A characteristic polynomial for a lattice exciton on a cube

The bonds ⟨ij⟩ are 1–2, 1–4, 1–5, 2–3, 2–6, 3–4, 3–7, 4–8, 5–6, 5–8, 6–7, 7–8. An electron hops with amplitude −t and a hole with −t′. They have energy U on the same site and V on bonded sites. Enclose the lowest eigenvalue E₀ for
  (a) t = 1; t′ = 4; U = −2; V = −1
  (b) t = 1; t′ = 3; U = −4; V = −2
  (c) t = 2; t′ = 3; U = −4; V = −2

Bounds are rounded outwards (lower ones down, upper ones up). Percentages come from the rounded numbers as printed.

(a) Let ψ depend on the particles' sites, in the order named. No off-diagonal element is positive, so by Perron–Frobenius some ground state is nonnegative and has every symmetry. Up to the site permutations (1 2 3 7 8 5)(4 6), (1 3)(5 7) and (1 6)(4 7), the amplitudes (with their weights) are ψ₁ on [1,1] (8), ψ₂ on [1,2] (24), ψ₃ on [1,3] (24), ψ₄ on [1,7] (8). The weight w counts the configurations that share an amplitude. H is symmetric for the squared norm Σ wψ², and ⟨H⟩ = Σ wψ(Hψ)/Σ wψ². On the amplitudes, H acts as
  (Hψ)₁ = −2ψ₁ − 15ψ₂
  (Hψ)₂ = −5ψ₁ − ψ₂ − 10ψ₃
  (Hψ)₃ = −10ψ₂ − 5ψ₄
  (Hψ)₄ = −15ψ₃
The sums of the principal minors, size by size, are −2 − 1 = −3; −73 − 100 − 75 = −248; 200 + 150 + 75 = 425; 5475. So q(x) = det(x − H) = x⁴ + 3x³ − 248x² − 425x + 5475.

Expand about a whole number just below the spectrum: q(−16 + u) = u⁴ − 61u³ + 1144u² − 6569u + 2035. The roots u are real because H is Hermitian, and positive because the signs alternate. With cₖ the coefficient of uᵏ, Σ 1/u = −c₁/c₀ and Σ 1/u² = (c₁² − 2c₀c₂)/c₀², and each sum exceeds the term of the lowest root. Σ 1/u = 6569/2035 gives E₀ ≥ −15.6903 (Newton's step), and Σ 1/u² = (6569² − 2·2035·1144)/2035² gives E₀ ≥ −16 + 2035/√38495681 ≥ −15.6721. The quotient of the sums is a weighted mean of the roots, so E₀ ≤ −16 + 6569·2035/38495681 ≤ −15.6527. The trial state ψ = (10, 9, 8, 8) has Hψ = (−155, −139, −130, −120) and ⟨H⟩ = (−12400 − 30024 − 24960 − 7680)/(800 + 1944 + 1536 + 512) = −9383/599 ≤ −15.6644.

Hence −15.6721 ≤ E₀ ≤ −15.6644, a gap of 0.056% of the trial energy's depth below the best unsymmetrized configuration (at −2). Numerically (uncertified) E₀ ≈ −15.67178, so the upper bound has 96% of the slack.

(b) Now
  (Hψ)₁ = −4ψ₁ − 12ψ₂
  (Hψ)₂ = −4ψ₁ − 2ψ₂ − 8ψ₃
  (Hψ)₃ = −8ψ₂ − 4ψ₄
  (Hψ)₄ = −12ψ₃
The minors add to −4 − 2 = −6; −40 − 64 − 48 = −152; 256 + 192 + 96 = 544; 1920. So q(x) = x⁴ + 6x³ − 152x² − 544x + 1920.

Now q(−14 + u) = u⁴ − 50u³ + 772u² − 3736u + 1696. Σ 1/u = 467/212 gives E₀ ≥ −13.5461, and Σ 1/u² = (3736² − 2·1696·772)/1696² gives E₀ ≥ −14 + 1696/√11339072 ≥ −13.4964. Their quotient gives E₀ ≤ −14 + 3736·1696/11339072 ≤ −13.4412. The trial state ψ = (9, 7, 6, 5) has Hψ = (−120, −98, −76, −72) and ⟨H⟩ = (−8640 − 16464 − 10944 − 2880)/(648 + 1176 + 864 + 200) = −4866/361 ≤ −13.4792.

Hence −13.4964 ≤ E₀ ≤ −13.4792, a gap of 0.18% of the trial energy's depth below the best unsymmetrized configuration (at −4). Numerically E₀ ≈ −13.4951, so the upper bound has 92% of the slack.

(c) Now
  (Hψ)₁ = −4ψ₁ − 15ψ₂
  (Hψ)₂ = −5ψ₁ − 2ψ₂ − 10ψ₃
  (Hψ)₃ = −10ψ₂ − 5ψ₄
  (Hψ)₄ = −15ψ₃
The minors add to −4 − 2 = −6; −67 − 100 − 75 = −242; 400 + 300 + 150 = 850; 5025. So q(x) = x⁴ + 6x³ − 242x² − 850x + 5025.

Now q(−17 + u) = u⁴ − 62u³ + 1186u² − 7072u + 3580. Σ 1/u = 1768/895 gives E₀ ≥ −16.4938, and Σ 1/u² = (7072² − 2·3580·1186)/3580² gives E₀ ≥ −17 + 3580/√41521424 ≥ −16.4445. Their quotient gives E₀ ≤ −17 + 7072·3580/41521424 ≤ −16.3902. The trial state ψ = (6, 5, 4, 4) has Hψ = (−99, −80, −70, −60) and ⟨H⟩ = (−4752 − 9600 − 6720 − 1920)/(288 + 600 + 384 + 128) = −2874/175 ≤ −16.4228.

Hence −16.4445 ≤ E₀ ≤ −16.4228, a gap of 0.17% of the trial energy's depth below the best unsymmetrized configuration (at −4). Numerically E₀ ≈ −16.4433, so the upper bound has 94% of the slack.